The order of the levels of a model metal cluster of 198 electrons with a lowered centre

In the continuum in three dimensions, H = −½∇² + V(r) in atomic units, with V(r) = −0.22/(1 + e^((r − 23)/1.6)) − 0.15e^(−0.01r²). The parameters are round model values. A level's label starts with its number of radial nodes plus one. In what order do the bound levels come, as 198 spin-½ particles fill them, and how short a proof does each step have?

Bounds are rounded outwards (lower ones down, upper ones up), and each staircase's heights away from the curve that it bounds, sometimes with an extra margin. Gaps between levels come from the printed numbers.

At a fixed energy ε, the reduced radial function obeys w″ = Qw, with Q = ℓ(ℓ + 1)/r² + 2(V − ε). By Sturm's theorem its zeros count the sector's levels below ε, and raising Q can only remove zeros. So a staircase above Q can prove that one level is below ε, and a staircase below Q that the next is above. The table lists consecutive levels from a validated integration, leaving out the deepest, with the running number of states. It then gives the gap to the next level, between the middles of their intervals and relative to the lower one's binding energy, a separating ε, and the fewest steps found for the two staircases, with at most 60 each and round radii.

level | E between | states | gap | ε | steps
2f | −0.15010 and −0.15009 | 90 | 3.0% | – | none found
1h | −0.14563 and −0.14562 | 112 | 14% | −0.136 | 9 + 13
4s | −0.12552 and −0.12551 | 114 | 1.5% | – | none found
3d | −0.12364 and −0.12363 | 124 | 1.8% | – | none found
1i | −0.12142 and −0.12141 | 150 | 0.95% | – | none found
2g | −0.12027 and −0.12026 | 168 | 20% | −0.108 | 12 + 5
1j | −0.09634 and −0.09633 | 198 | 3.0% | – | none found
4p | −0.09345 and −0.09344 | 204 | 2.2% | – | none found
3f | −0.09144 and −0.09143 | 218 | 1.7% | – | none found
2h | −0.08986 and −0.08985 | 240 | – | – | –
In this model the 198 particles close the 1j shell, at least 0.00288 below 4p.

On a step of height ±k², let a be k times its length. Then y = w′/w becomes k(y + k tanh a)/(k + y tanh a) for +k², and k(y − k tan a)/(k + y tan a) for −k². w starts at zero, and the last step adds a zero if it's entered with y < −k. A wall is an infinitely high step, which starts w at zero or ends the count. Each row gives the radius where a step ends, its height (proved in interval arithmetic), a, the new y and the zeros so far. The proof itself uses unrounded a and y.

For 1h < −0.136, Q = 30/r² + 0.272 − 0.44/(1 + e^(0.625(r − 23))) − 0.3e^(−0.01r²), and a staircase above Q must give at least one zero:
r | height | a | y | zeros
7.7 | wall | – | ∞ | 0
10.5 | 0.1723 | 1.162 | 0.5051 | 0
12.5 | 0.0047 | 0.1371 | 0.2567 | 0
14.5 | −0.0382 | 0.3909 | 0.1143 | 0
19 | −0.0596 | 1.099 | −0.1897 | 0
20.5 | −0.0248 | 0.2362 | −0.3207 | 0
22 | 0.0451 | 0.3186 | −0.4773 | 0
24 | 0.1698 | 0.8241 | −0.9200 | 0
∞ | 0.3003 | – | k ≈ 0.5480 | 1

For 4s > −0.136, Q = 0.272 − 0.44/(1 + e^(0.625r − 14.375)) − 0.3e^(−0.01r²), and a staircase below Q must give at most three zeros:
r | height | a | y | zeros
5.5 | −0.469 | 3.767 | 0.9492 | 1
6.9 | −0.39 | 0.8743 | 0.07186 | 1
10.5 | −0.355 | 2.145 | 1.221 | 2
12 | −0.268 | 0.7765 | 0.2147 | 2
13.5 | −0.239 | 0.7333 | −0.1617 | 2
17.5 | −0.216 | 1.859 | 0.6467 | 3
19 | −0.169 | 0.6166 | 0.1680 | 3
20 | −0.143 | 0.3782 | 0.01509 | 3
21 | −0.116 | 0.3406 | −0.1040 | 3
22 | −0.074 | 0.2720 | −0.2013 | 3
23 | −0.017 | 0.1304 | −0.2739 | 3
24.5 | 0.05 | 0.3354 | −0.3338 | 3
∞ | 0.147 | – | k ≈ 0.3834 | 3

For 2g < −0.108, Q = 20/r² + 0.216 − 0.44/(1 + e^(0.625(r − 23))) − 0.3e^(−0.01r²), and a staircase above Q must give at least two zeros:
r | height | a | y | zeros
4.4 | wall | – | ∞ | 0
6.1 | 0.562 | 1.274 | 0.8768 | 0
7.3 | 0.107 | 0.3925 | 0.4992 | 0
8.3 | −0.024 | 0.1549 | 0.3160 | 0
9.4 | −0.084 | 0.3188 | 0.1620 | 0
10.5 | −0.121 | 0.3826 | 0.01854 | 0
19 | −0.142 | 3.203 | −0.004632 | 1
20 | −0.12 | 0.3464 | −0.1303 | 1
21 | −0.084 | 0.2898 | −0.2503 | 1
22 | −0.031 | 0.1761 | −0.3770 | 1
24 | 0.097 | 0.6229 | −0.6193 | 1
∞ | 0.235 | – | k ≈ 0.4848 | 2

For 1j > −0.108, Q = 56/r² + 0.216 − 0.44/(1 + e^(0.625(r − 23))) − 0.3e^(−0.01r²), and a staircase below Q must give no zeros:
r | height | a | y | zeros
12.5 | 0.0721 | 3.356 | 0.2692 | 0
15 | −0.0038 | 0.1541 | 0.1547 | 0
21.5 | −0.0453 | 1.383 | −0.2003 | 0
24 | 0.018 | 0.3354 | −0.3033 | 0
∞ | 0.1588 | – | k ≈ 0.3985 | 0